Closed-walk bounds for the Γ-matrix Kitaev model on the stacked star lattice, K = (3, 2, 1)

Spins 3/2, each with five anticommuting Hermitian matrices Γ that square to 1, sit on the infinite stacked star lattice (identical layers directly above each other). Its 3D cell has six sites (A1 to A6), and A6(0,−1,0) is A6 shifted by (0,−1,0) cells. Each cell's 15 bonds form three symmetry classes:
class 1, K₁ = 3: A1–A2, A1–A3, A2–A3, A4–A5, A4–A6, A5–A6 (in a layer, making triangles)
class 2, K₂ = 2: A1–A6(0,−1,0), A2–A4, A3–A5(−1,0,0) (in a layer, making dimers)
class 3, K₃ = 1: A1–A1(0,0,1), A2–A2(0,0,1), A3–A3(0,0,1), A4–A4(0,0,1), A5–A5(0,0,1), A6–A6(0,0,1) (between layers, making chains)
A site uses a different Γ for each of its bonds in H = Σ K ΓᵢΓⱼ. Bound the ground-state energy per site, e, without assuming a flux sector.

Bounds are rounded outwards (lower ones down, upper ones up), and any percentage after “over” down. Gaps come from the printed bounds.

Kitaev's mapping turns H into free Majorana fermions with conserved bond signs uᵢⱼ = −uⱼᵢ = ±1. For the best signs, e = −⟨|ε|⟩/2, averaged over the eigenvalues ε of Mᵢⱼ = iKuᵢⱼ. Row sums show |ε| ≤ 10. The moments μₙ = ⟨εⁿ⟩ count closed walks, and odd loops cancel against their reverses. Let w₁, w₂, w₃, w₄, w₅, w₆ be the mean product of iu around these loops, from −1 (π flux) to 1:
w₁: A1–A2–A2(0,0,1)–A1(0,0,1), six squares a cell
w₂: A2–A4–A4(0,0,1)–A2(0,0,1), three squares a cell
w₃: A1–A2–A2(0,0,1)–A1(0,0,1)–A3(0,0,1)–A3, six hexagons a cell
w₄: A1–A2–A4–A4(0,0,1)–A2(0,0,1)–A1(0,0,1), twelve hexagons a cell
w₅: A1–A2–A2(0,0,1)–A2(0,0,2)–A1(0,0,2)–A1(0,0,1), six hexagons a cell
w₆: A2–A4–A4(0,0,1)–A4(0,0,2)–A2(0,0,2)–A2(0,0,1), three hexagons a cell
With ΣK² = 24 at A1,
  μ₂ = 24
  μ₄ = 972 + 72w₁ + 16w₂
  μ₆ = 44790 + 8208w₁ + 2064w₂ + 972w₃ + 864w₄ + 108w₅ + 24w₆
  μ₈ = 2215492 + 683712w₁ + 192160w₂ + 115344w₃ + 134784w₄ + 18864w₅ + 4352w₆ + 45248v
where −1 ≤ v ≤ 1 averages the 165 further loops a cell that 8 steps can trace.

Cauchy–Schwarz gives e ≥ −√μ₂/2 ≥ −2.4495. An even polynomial that touches t = |ε| from above at 3 and 7 uses more:
  53361 + 9223t² − 137t⁴ + t⁶ − 42000t = (t − 3)²(t − 7)²(121 + 20t + t²) ≥ 0.
Averaging gives 42000⟨|ε|⟩ ≤ 186339 − 1656w₁ − 128w₂ + 972w₃ + 864w₄ + 108w₅ + 24w₆, which is at most 190091, at w₁ = −1, w₂ = −1, w₃ = 1, w₄ = 1, w₅ = 1 and w₆ = 1. So e ≥ −190091/84000 > −2.2630.

For a trial sector, take u = 1 along each bond as listed, but −1 on A3–A5(−1,0,0), A1–A1(0,0,1), A4–A4(0,0,1), A2(0,0,1)–A3(0,0,1), A5(0,0,1)–A6(0,0,1), A2(0,0,1)–A2(0,0,2), A3(0,0,1)–A3(0,0,2), A5(0,0,1)–A5(0,0,2) and A6(0,0,1)–A6(0,0,2), repeated by (1,0,0), (0,1,0) and (0,0,2). Then w₁ = −1, w₂ = −1, w₃ = 1, w₄ = 1, w₅ = 1 and w₆ = 1, and this sector has μ₄ = 884 and μ₆ = 36486. Hölder's inequality gives e ≤ −√(μ₂³/μ₄)/2 ≤ −1.9772, and polynomials under |ε| of degree 8 and 32 give −2.1112 and −2.2102. An uncertified band sum is −2.2129.

Any even polynomial above |ε| on [0, 10] bounds e from below once every loop is given its worst flux. A linear program picks one of each degree, and Sturm's theorem checks it. The last two columns describe the uncertified optimum, and like the gap they use the loop relations.
degree | loop types | e ≥ | with loop relations | relative gap to −2.2102 | touches at t | w₁, w₂, w₃, w₄
2 | 0 | −2.4495 | −2.4495 | 11% | 4.9 | –
4 | 2 | −2.3732 | −2.3732 | 7.4% | 4.5, 10.0 | −1, −1
6 | 6 | −2.2590 | −2.2560 | 2.1% | 2.7, 6.5 | −0.99, −0.99, 1, 1
8 | 19 | −2.2510 | −2.2464 | 1.6% | 2.5, 6.4, 10.0 | −1, −1, 1, 1
10 | 92 | −2.2436 | −2.2241 | 0.63% | 2.0, 5.5, 7.1 | −0.94, −0.94, 1, 1
Loops of types 1 and 2 merge into one of type 4, whose sign is their product. That relation requires −w₁ + w₂ + w₄ ≤ 1. Without the relations, the optimum at degree 6 has w₁ = −1, w₂ = 0.92 and w₄ = 1, which makes the left side 2.92.

The best lower bound is the table's entry for degree 10 with loop relations, from a separate polynomial that isn't printed. So −2.2241 ≤ e ≤ −2.2102. At degree 10 with the loop relations, w₁ ≥ −0.38 would force e ≥ −2.2099, so over 69% of those squares have π flux; and w₂ ≥ −0.14 would force e ≥ −2.2101, so over 57% of those squares have π flux; and w₃ ≤ 0.57 would force e ≥ −2.2099, so over 78% of those hexagons have zero flux. Only w₁, w₂ and w₃ were tested in this way.